An electron in a layer with a Coulomb-like wall potential and an electric field: local-energy bounds

In effective atomic units, H = −½ d²/dz² − 1/z + 5z − 0.5/(1 − z) acts in the 1D continuum region 0 < z < 1, with ψ = 0 on both walls. The electric force is 5, towards the left wall. Bound E, the lowest level, from both sides.

Bounds are rounded outwards (lower ones down, upper ones up). Gaps come from the printed numbers.

Put z = x and write ψ = f(x). On 0 < x < 1,
  Hf = [−(x − x²)f″ − (2 − x − 10x² + 10x³)f]/(2x − 2x²).
The boundary conditions are f(0) = 0 and f(1) = 0. If f > 0 inside, E lies between the extremes of the local energy e = Hf/f (Barta). For e to stay finite, f needs f″(0) = −2f′(0) and f″(1) = f′(1).

For f = a₀ + a₁x + a₂x² + a₃x³ + a₄x⁴ that means a₀ = 0, a₁ + a₂ = 0, a₀ + a₁ + a₂ + a₃ + a₄ = 0 and a₁ − 3a₃ − 8a₄ = 0, so f = 5x − 5x² − x³ + x⁴ = x(1 − x)(5 − x²). Then e = (11 + 51x − 10x³)/(10 − 2x²), which is least at x = 0 and greatest at x = 1, so 1.1 ≤ E ≤ 6.5.

Degree 5 allows:
  f = x(1 − x)(3 − 2x² + x³) = 3x − 3x² − 2x³ + 3x⁴ − x⁵,
  f′ = 3 − 6x − 6x² + 12x³ − 5x⁴,
  f″ = −6 − 12x + 36x² − 20x³,
  (2x − 2x²)·Hf = 15x² − 17x³ − 12x⁴ − 5x⁵ + 49x⁶ − 40x⁷ + 10x⁸,
  e = (15 + 13x − x² − 20x³ + 10x⁴)/(6 − 4x² + 2x³).
Expand both polynomials in x^j(1 − x)^(4 − j):
j | numerator | denominator | ratio
0 | 15 | 6 | 2.50
1 | 73 | 24 | 3.04
2 | 128 | 32 | 4.00
3 | 77 | 18 | 4.28
4 | 17 | 4 | 4.25
The denominators are positive, so f has no other zero and e is a weighted mean of the ratios. Rows 0 and 3 prove 2.50 ≤ E ≤ 4.28.

Degree 9 does better:
  f = x(1 − x)(117 − 120x² + 68x³ + 40x⁴ − 54x⁵ + 22x⁶ − 3x⁷) = 117x − 117x² − 120x³ + 188x⁴ − 28x⁵ − 94x⁶ + 76x⁷ − 25x⁸ + 3x⁹,
  f′ = 117 − 234x − 360x² + 752x³ − 140x⁴ − 564x⁵ + 532x⁶ − 200x⁷ + 27x⁸,
  f″ = −234 − 720x + 2256x² − 560x³ − 2820x⁴ + 3192x⁵ − 1400x⁶ + 216x⁷,
  (2x − 2x²)·Hf = 837x² − 1683x³ − 20x⁴ + 2474x⁵ − 2772x⁶ + 2186x⁷ − 2150x⁸ + 1885x⁹ − 1007x¹⁰ + 280x¹¹ − 30x¹²,
  e = (837 − 9x − 875x² + 733x³ − 431x⁴ + 591x⁵ − 537x⁶ + 220x⁷ − 30x⁸)/(234 − 240x² + 136x³ + 80x⁴ − 108x⁵ + 44x⁶ − 6x⁷).
Expand both polynomials in x^j(1 − x)^(8 − j):
j | numerator | denominator | ratio
0 | 837 | 234 | 3.5769
1 | 6687 | 1872 | 3.5721
2 | 22498 | 6312 | 3.5643
3 | 42166 | 11800 | 3.5734
4 | 48384 | 13540 | 3.5734
5 | 35254 | 9876 | 3.5697
6 | 16102 | 4512 | 3.5687
7 | 4243 | 1190 | 3.5655
8 | 499 | 140 | 3.5643
Rows 8 and 0, rounded outwards, prove 3.5642 ≤ E ≤ 3.5770.

The next level is Δ ≈ 14.0 higher. Polynomials fitted to flatten e about a numerical solution's energy, checked exactly, give:
degree | lower | upper | gap/Δ | seconds
6 | 3.51 | 3.64 | 0.0093 | 0.01
8 | 3.5677 | 3.5727 | 3.6e-4 | 0.01
10 | 3.57023 | 3.57041 | 1.3e-5 | 0.02
12 | 3.5703193 | 3.5703204 | 7.9e-8 | 0.02

At E ≈ 3.570 the eigenfunction's series begins x − x² − 1.02x³ + 1.60x⁴ − 0.243x⁵, and f/117 begins x − x² − 1.03x³ + 1.61x⁴ − 0.239x⁵. The printed f of degree 9 has ⟨z⟩ ≈ 0.4585, against 0.4585 for the eigenfunction (both uncertified). Its bounds are 9.1e-4 Δ apart, while its mean energy is only 4.1e-9 Δ above E (from unrounded values).

The lowest level of H + gz is concave in g, with slope ⟨z⟩. Local-energy bounds put it above 3.616142 at g = 0.1, above 3.524448 at g = −0.1 and below 3.570320 at g = 0. The two chords give 0.45822 ≤ ⟨z⟩ ≤ 0.45872.